Sharing out the kinetic energy in H₇⁶⁺ as a piece of the body-centred cubic lattice

Nuclei 1–7, each of charge 1, are fixed at (0,1,1), (1,0,0), (1,2,0), (1,2,2), (2,1,1), (2,3,1) and (3,2,2), in units of 1.5/√3. An electron in ℝ³, at distances r₁, …, r₇ from them, has H = −½Δ − 1/r₁ − … − 1/r₇ in atomic units. How well do fragments of fewer than 7 nuclei bound its ground energy E from below?

Bounds are rounded outwards (lower ones down, upper ones up). Gaps, and the percentages of them closed, come from the printed bounds.

The point group C₂ makes the sites within {1,6}, {2,7} and {3,4} equivalent. The distances are
site | to 1 | to 2 | to 3 | to 4 | to 5 | to 6 | to 7
1 | 0 | 1.5 | 1.5 | 1.5 | 1.73 | 2.45 | 2.87
2 | 1.5 | 0 | 1.73 | 2.45 | 1.5 | 2.87 | 3
3 | 1.5 | 1.73 | 0 | 1.73 | 1.5 | 1.5 | 2.45
5 | 1.73 | 1.5 | 1.5 | 1.5 | 0 | 1.73 | 1.5

If H is an average of Hamiltonians with charges on fewer sites, E is at least the average of their ground energies, since H's ground state is a trial state for each of these fragments. If each fragment's weight is shared among its images under C₂, it's enough to match the total charges 2 on {1,6}, 2 on {2,7}, 2 on {3,4} and 1 on {5}. Single atoms do best with charge 7 each and the weights 2/7, 2/7, 2/7 and 1/7, which gives E ≥ −24.5. For more sites, a search with linear programs picks weights, and charges in steps of 0.5. Beyond pairs it skips some sets of sites, favouring the most spread out. Pairs are certified in spheroidal coordinates, larger fragments by Birman–Schwinger.

With nearest-neighbour pairs:
−½Δ − 3/r₁ − 4/r₂ (sites 1.5 apart) ≥ −10.03, weight 1/2
−½Δ − 3/r₁ − 4/r₃ (sites 1.5 apart) ≥ −10.03, weight 1/6
−½Δ − 4/r₃ − 3/r₅ (sites 1.5 apart) ≥ −10.03, weight 1/3
The charges add up: (1/2)(3) + (1/6)(3) = 2 on {1,6}; (1/2)(4) = 2 on {2,7}; (1/6)(4) + (1/3)(4) = 2 on {3,4}; (1/3)(3) = 1 on {5}. So E ≥ −(1/2)(10.03) − (1/6)(10.03) − (1/3)(10.03) ≥ −10.03.

With all pairs:
−½Δ − 3.5/r₁ − 3.5/r₅ (sites 1.73 apart) ≥ −8.29, weight 2/7
−½Δ − 3.5/r₁ − 3.5/r₆ (sites 2.45 apart) ≥ −7.58, weight 1/7
−½Δ − 3.5/r₂ − 3.5/r₄ (sites 2.45 apart) ≥ −7.58, weight 4/7
The charges add up: (2/7)(3.5) + (1/7)(7) = 2 on {1,6}; (4/7)(3.5) = 2 on {2,7}; (4/7)(3.5) = 2 on {3,4}; (2/7)(3.5) = 1 on {5}. So E ≥ −(2/7)(8.29) − (1/7)(7.58) − (4/7)(7.58) ≥ −7.79.

With triples:
−½Δ − 2.5/r₁ − 2.5/r₅ − 2.5/r₆ (sites 1.73, 2.45, 1.73 apart) ≥ −6.23, weight 2/5
−½Δ − 2.5/r₂ − 2/r₃ − 2.5/r₄ (sites 1.73, 2.45, 1.73 apart) ≥ −5.56, weight 4/13
−½Δ − 2/r₂ − 2/r₃ − 2/r₇ (sites 1.73, 3, 2.45 apart) ≥ −4.20, weight 3/13
−½Δ − 2.5/r₂ − 2.5/r₃ − 2.5/r₇ ≥ −5.80, weight 4/65
The charges add up: (2/5)(5) = 2 on {1,6}; (4/13)(2.5) + (3/13)(4) + (4/65)(5) = 2 on {2,7}; (4/13)(4.5) + (3/13)(2) + (4/65)(2.5) = 2 on {3,4}; (2/5)(2.5) = 1 on {5}. So E ≥ −(2/5)(6.23) − (4/13)(5.56) − (3/13)(4.20) − (4/65)(5.80) ≥ −5.53.

With quadruples:
−½Δ − 1.5/r₁ − 1.5/r₂ − 1.5/r₅ − 2/r₆ (sites 1.5, 1.73, 2.45, 1.5, 2.87, 1.73 apart) ≥ −4.50, weight 10/21
−½Δ − 1.5/r₁ − 1.5/r₃ − 1.5/r₄ − 2/r₇ (sites 1.5, 1.5, 2.87, 1.73, 2.45, 1.73 apart) ≥ −4.50, weight 2/21
−½Δ − 2/r₁ − 2/r₃ − 2/r₄ − 2.5/r₇ ≥ −6.38, weight 2/21
−½Δ − 1.5/r₂ − 2/r₃ − 2/r₄ − 1.5/r₅ (sites 1.73, 2.45, 1.5, 1.73, 1.5, 1.5 apart) ≥ −5.49, weight 4/21
−½Δ − 2/r₂ − 2/r₃ − 2/r₄ − 2/r₇ (sites 1.73, 2.45, 3, 1.73, 2.45, 1.73 apart) ≥ −5.54, weight 1/7
The charges add up: (10/21)(3.5) + (2/21)(1.5) + (2/21)(2) = 2 on {1,6}; (10/21)(1.5) + (2/21)(2) + (2/21)(2.5) + (4/21)(1.5) + (1/7)(4) = 2 on {2,7}; (2/21)(3) + (2/21)(4) + (4/21)(4) + (1/7)(4) = 2 on {3,4}; (10/21)(1.5) + (4/21)(1.5) = 1 on {5}. So E ≥ −(10/21)(4.50) − (2/21)(4.50) − (2/21)(6.38) − (4/21)(5.49) − (1/7)(5.54) ≥ −5.02.

All 7 nuclei together, with 9 Sturmian shells each, give −4.5958 ≤ E ≤ −4.5872 in 0.9 s. Gaps are measured from −4.5872.
fragments | site sets tried | lower | gap/(−E) | previous gap closed | added time
atoms | 4 | −24.5 | 434% | – | –
nearest-neighbour pairs | 4 | −10.03 | 119% | 73% | 0.2 s
all pairs | 11 | −7.79 | 70% | 41% | 0.4 s
triples | 11 | −5.53 | 21% | 71% | 11 s
quadruples | 10 | −5.02 | 9.4% | 54% | 29 s

By weight, the chosen pairs are 2.24 apart, against 1.89 over all 21 pairs. Searching again without one pair and its equivalents takes −7.79 to −7.89 for {2,4}, −7.85 for {1,5} and −7.83 for {1,6}. The pair bound lets each fragment choose its own state, with these uncertified moments:
state | ⟨−½Δ⟩ | ⟨1/r⟩ at 1,6 | ⟨1/r⟩ at 2,7 | ⟨1/r⟩ at 3,4 | ⟨1/r⟩ at 5
{1,5}, charges 3.5, 3.5 | 5.63 | 1.99 | – | – | 1.99
{1,6}, charges 3.5, 3.5 | 6.01 | 1.94 | – | – | –
{2,4}, charges 3.5, 3.5 | 6.01 | – | 1.94 | 1.94 | –
all 7 | 0.95 | 0.751 | 0.611 | 0.896 | 1.03
On average they pay 5.90 of kinetic energy for 13.7 of attraction, where the real state pays 0.95 for 5.5.

The nuclei repel by at least 11.80, so the −10.03 from nearest-neighbour pairs, unlike the atoms' bound, puts this geometry above −0.5, the energy of hydrogen and 6 distant bare nuclei.